A ground-state mean from energy bounds: an Ising–XXZ model on an open chain of five sites

Each site has a spin ½ with Pauli matrices X, Y, Z, and a string is a product of these. Enclose ⟨O⟩ in any ground state, for
  (a) H = Z₁Z₂ + Z₂Z₃ + Z₃Z₄ + Z₄Z₅ + X₄X₅ + Y₄Y₅ + X₂X₃ + Y₂Y₃
    O = −Z₁Z₂ − Z₂Z₃ − Z₃Z₄ − Z₄Z₅
  (b) H = 2Z₁Z₂ + Z₂Z₃ + Z₃Z₄ + 2Z₄Z₅ + X₃X₄ + Y₃Y₄ + 2X₁X₂ + 2Y₁Y₂
    O = −X₃X₄ − X₁X₂
  (c) H = 3Z₁Z₂ + Z₂Z₃ + Z₃Z₄ + 3Z₄Z₅ + X₃X₄ + Y₃Y₄ + X₁X₂ + Y₁Y₂
    O = −Y₃Y₄ − Y₁Y₂

Bounds are rounded outwards (lower ones down, upper ones up). Percentages come from the rounded numbers as printed.

(a) For an upper bound, start from the uniform mixture with X₂X₃ = Y₂Y₃ = Z₄Z₅ = Y₄Y₅ = −1. With c = cos θ and s = sin θ, U = exp(iθG/2) has U†PU = cP + i·sPG if P anticommutes with G. Apply U in turn for
  G = Z₁Y₂X₃, c₁ = 15/17, s₁ = 8/17
  G = Z₃X₄Y₅, c₂ = 24/25, s₂ = −7/25
Only products of the fixed strings have nonzero means in the starting state, so ⟨Z₁Z₂⟩ = −s₁ = −8/17, ⟨Z₂Z₃⟩ = ⟨Z₄Z₅⟩ = −1, ⟨Z₃Z₄⟩ = s₂ = −7/25, ⟨X₄X₅⟩ = ⟨Y₄Y₅⟩ = −c₂ = −24/25, ⟨X₂X₃⟩ = ⟨Y₂Y₃⟩ = −c₁c₂ = −72/85. This gives ⟨H⟩ = −8/17 − 1 − 7/25 − 1 − 24/25 − 24/25 − 72/85 − 72/85 = −541/85 ≤ −6.3647.

If K = H + λO has ⟨K⟩ ≥ L in every state, then in a ground state λ⟨O⟩ is at least L minus the trial energy.

For λ = 1/2, K = (1/2)Z₁Z₂ + (1/2)Z₂Z₃ + (1/2)Z₃Z₄ + (1/2)Z₄Z₅ + X₄X₅ + Y₄Y₅ + X₂X₃ + Y₂Y₃. On any set of mutually anticommuting strings P, Σ⟨P⟩² ≤ 1, because the operator Σ⟨P⟩P has the mean Σ⟨P⟩² and squares to that same number. These inequalities can be added with weights. The weighted sets
  2 × {Z₁Z₂, X₂X₃}
  1 × {Z₂Z₃}
  2 × {Z₁Z₂, Y₂Y₃}
  2 × {Z₃Z₄, X₄X₅}
  1 × {Z₄Z₅}
  2 × {Z₃Z₄, Y₄Y₅}
add up to 4⟨Z₁Z₂⟩² + ⟨Z₂Z₃⟩² + 4⟨Z₃Z₄⟩² + ⟨Z₄Z₅⟩² + 2⟨X₄X₅⟩² + 2⟨Y₄Y₅⟩² + 2⟨X₂X₃⟩² + 2⟨Y₂Y₃⟩² ≤ 10. By Cauchy–Schwarz, with each squared coupling divided by its coefficient in that sum,
  ⟨K⟩² ≤ 10·((1/4)/4 + (1/4)/1 + (1/4)/4 + (1/4)/1 + 1/2 + 1/2 + 1/2 + 1/2) = 105/4,
so ⟨O⟩ ≥ (−√(105/4) + 6.3647)/(1/2) ≥ 2.482.

For λ = −1/2, K = (3/2)Z₁Z₂ + (3/2)Z₂Z₃ + (3/2)Z₃Z₄ + (3/2)Z₄Z₅ + X₄X₅ + Y₄Y₅ + X₂X₃ + Y₂Y₃. The weighted sets
  4 × {Z₁Z₂, X₂X₃}
  5 × {Z₂Z₃}
  4 × {Z₁Z₂, Y₂Y₃}
  4 × {Z₃Z₄, X₄X₅}
  5 × {Z₄Z₅}
  4 × {Z₃Z₄, Y₄Y₅}
add up to 8⟨Z₁Z₂⟩² + 5⟨Z₂Z₃⟩² + 8⟨Z₃Z₄⟩² + 5⟨Z₄Z₅⟩² + 4⟨X₄X₅⟩² + 4⟨Y₄Y₅⟩² + 4⟨X₂X₃⟩² + 4⟨Y₂Y₃⟩² ≤ 26. By Cauchy–Schwarz,
  ⟨K⟩² ≤ 26·((9/4)/8 + (9/4)/5 + (9/4)/8 + (9/4)/5 + 1/4 + 1/4 + 1/4 + 1/4) = 2561/40,
so ⟨O⟩ ≤ (√(2561/40) − 6.3647)/(1/2) ≤ 3.274.

Hence 2.482 ≤ ⟨O⟩ ≤ 3.274, which is 9.9% of [−4, 4]. Numerically (uncertified) ⟨O⟩ ≈ 2.756.

(b) For an upper bound, start from the uniform mixture with X₁X₂ = Z₁Z₂ = Z₃Z₄ = Z₄Z₅ = −1. Apply U in turn for
  G = X₃Y₄Z₅, c₁ = 21/29, s₁ = −20/29
  G = X₁Y₂Z₃, c₂ = 40/41, s₂ = 9/41
Then ⟨Z₁Z₂⟩ = ⟨Z₃Z₄⟩ = −1, ⟨Z₂Z₃⟩ = −s₂ = −9/41, ⟨Z₄Z₅⟩ = −c₁ = −21/29, ⟨X₃X₄⟩ = ⟨Y₃Y₄⟩ = s₁c₂ = −800/1189, ⟨X₁X₂⟩ = ⟨Y₁Y₂⟩ = −c₂ = −40/41. This gives ⟨H⟩ = 2·(−1) − 9/41 − 1 + 2·(−21/29) − 800/1189 − 800/1189 + 2·(−40/41) + 2·(−40/41) ≤ −9.9158.

For λ = 1/2, K = 2Z₁Z₂ + Z₂Z₃ + Z₃Z₄ + 2Z₄Z₅ + (1/2)X₃X₄ + Y₃Y₄ + (3/2)X₁X₂ + 2Y₁Y₂. The weighted sets
  4 × {Z₁Z₂}
  3 × {Z₂Z₃, X₁X₂}
  4 × {Z₂Z₃, Y₁Y₂}
  2 × {Z₃Z₄}
  2 × {Z₄Z₅, X₃X₄}
  3 × {Z₄Z₅, Y₃Y₄}
add up to 4⟨Z₁Z₂⟩² + 7⟨Z₂Z₃⟩² + 2⟨Z₃Z₄⟩² + 5⟨Z₄Z₅⟩² + 2⟨X₃X₄⟩² + 3⟨Y₃Y₄⟩² + 3⟨X₁X₂⟩² + 4⟨Y₁Y₂⟩² ≤ 18. By Cauchy–Schwarz,
  ⟨K⟩² ≤ 18·(4/4 + 1/7 + 1/2 + 4/5 + (1/4)/2 + 1/3 + (9/4)/3 + 4/4) = 11721/140,
so ⟨O⟩ ≥ (−√(11721/140) + 9.9158)/(1/2) ≥ 1.531.

For λ = −1/2, K = 2Z₁Z₂ + Z₂Z₃ + Z₃Z₄ + 2Z₄Z₅ + (3/2)X₃X₄ + Y₃Y₄ + (5/2)X₁X₂ + 2Y₁Y₂. The weighted sets
  6 × {Z₁Z₂}
  8 × {Z₂Z₃, X₁X₂}
  6 × {Z₂Z₃, Y₁Y₂}
  3 × {Z₃Z₄}
  6 × {Z₄Z₅, X₃X₄}
  4 × {Z₄Z₅, Y₃Y₄}
add up to 6⟨Z₁Z₂⟩² + 14⟨Z₂Z₃⟩² + 3⟨Z₃Z₄⟩² + 10⟨Z₄Z₅⟩² + 6⟨X₃X₄⟩² + 4⟨Y₃Y₄⟩² + 8⟨X₁X₂⟩² + 6⟨Y₁Y₂⟩² ≤ 33. By Cauchy–Schwarz,
  ⟨K⟩² ≤ 33·(4/6 + 1/14 + 1/3 + 4/10 + (9/4)/6 + 1/4 + (25/4)/8 + 4/6) = 130999/1120,
so ⟨O⟩ ≤ (√(130999/1120) − 9.9158)/(1/2) ≤ 1.799.

Hence 1.531 ≤ ⟨O⟩ ≤ 1.799, which is 6.7% of [−2, 2]. Numerically ⟨O⟩ ≈ 1.670.

(c) For an upper bound, take these blocks side by side (unnormalized, with Z = 1 on ↑):
  3|↑↓⟩ − 2|↓↑⟩ on sites 1 and 2, with ⟨Z₂⟩ = −5/13, ⟨X₁X₂⟩ = ⟨Y₁Y₂⟩ = −12/13, ⟨Z₁Z₂⟩ = −1
  4|↑↓↑⟩ − |↓↑↑⟩ on sites 3, 4 and 5, with ⟨Z₃⟩ = 15/17, ⟨X₃X₄⟩ = ⟨Y₃Y₄⟩ = −8/17, ⟨Z₃Z₄⟩ = −1, ⟨Z₄Z₅⟩ = −15/17
A term's mean is the product of its parts' means in the blocks. This gives ⟨H⟩ = 3·(−1) + (−5/13)·(15/17) − 1 + 3·(−15/17) − 8/17 − 8/17 − 12/13 − 12/13 = −2160/221 ≤ −9.7737.

For λ = 1/2, K = 3Z₁Z₂ + Z₂Z₃ + Z₃Z₄ + 3Z₄Z₅ + X₃X₄ + (1/2)Y₃Y₄ + X₁X₂ + (1/2)Y₁Y₂. The weighted sets
  5 × {Z₁Z₂}
  2 × {Z₂Z₃, X₁X₂}
  1 × {Z₂Z₃, Y₁Y₂}
  2 × {Z₃Z₄}
  4 × {Z₄Z₅, X₃X₄}
  2 × {Z₄Z₅, Y₃Y₄}
add up to 5⟨Z₁Z₂⟩² + 3⟨Z₂Z₃⟩² + 2⟨Z₃Z₄⟩² + 6⟨Z₄Z₅⟩² + 4⟨X₃X₄⟩² + 2⟨Y₃Y₄⟩² + 2⟨X₁X₂⟩² + ⟨Y₁Y₂⟩² ≤ 16. By Cauchy–Schwarz,
  ⟨K⟩² ≤ 16·(9/5 + 1/3 + 1/2 + 9/6 + 1/4 + (1/4)/2 + 1/2 + (1/4)/1) = 1262/15,
so ⟨O⟩ ≥ (−√(1262/15) + 9.7737)/(1/2) ≥ 1.202.

For λ = −1, K = 3Z₁Z₂ + Z₂Z₃ + Z₃Z₄ + 3Z₄Z₅ + X₃X₄ + 2Y₃Y₄ + X₁X₂ + 2Y₁Y₂. The weighted sets
  6 × {Z₁Z₂}
  2 × {Z₂Z₃, X₁X₂}
  4 × {Z₂Z₃, Y₁Y₂}
  2 × {Z₃Z₄}
  3 × {Z₄Z₅, X₃X₄}
  5 × {Z₄Z₅, Y₃Y₄}
add up to 6⟨Z₁Z₂⟩² + 6⟨Z₂Z₃⟩² + 2⟨Z₃Z₄⟩² + 8⟨Z₄Z₅⟩² + 3⟨X₃X₄⟩² + 5⟨Y₃Y₄⟩² + 2⟨X₁X₂⟩² + 4⟨Y₁Y₂⟩² ≤ 22. By Cauchy–Schwarz,
  ⟨K⟩² ≤ 22·(9/6 + 1/6 + 1/2 + 9/8 + 1/3 + 4/5 + 1/2 + 4/4) = 2607/20,
so ⟨O⟩ ≤ (√(2607/20) − 9.7737) ≤ 1.644.

Hence 1.202 ≤ ⟨O⟩ ≤ 1.644, which is 11% of [−2, 2]. Numerically ⟨O⟩ ≈ 1.441.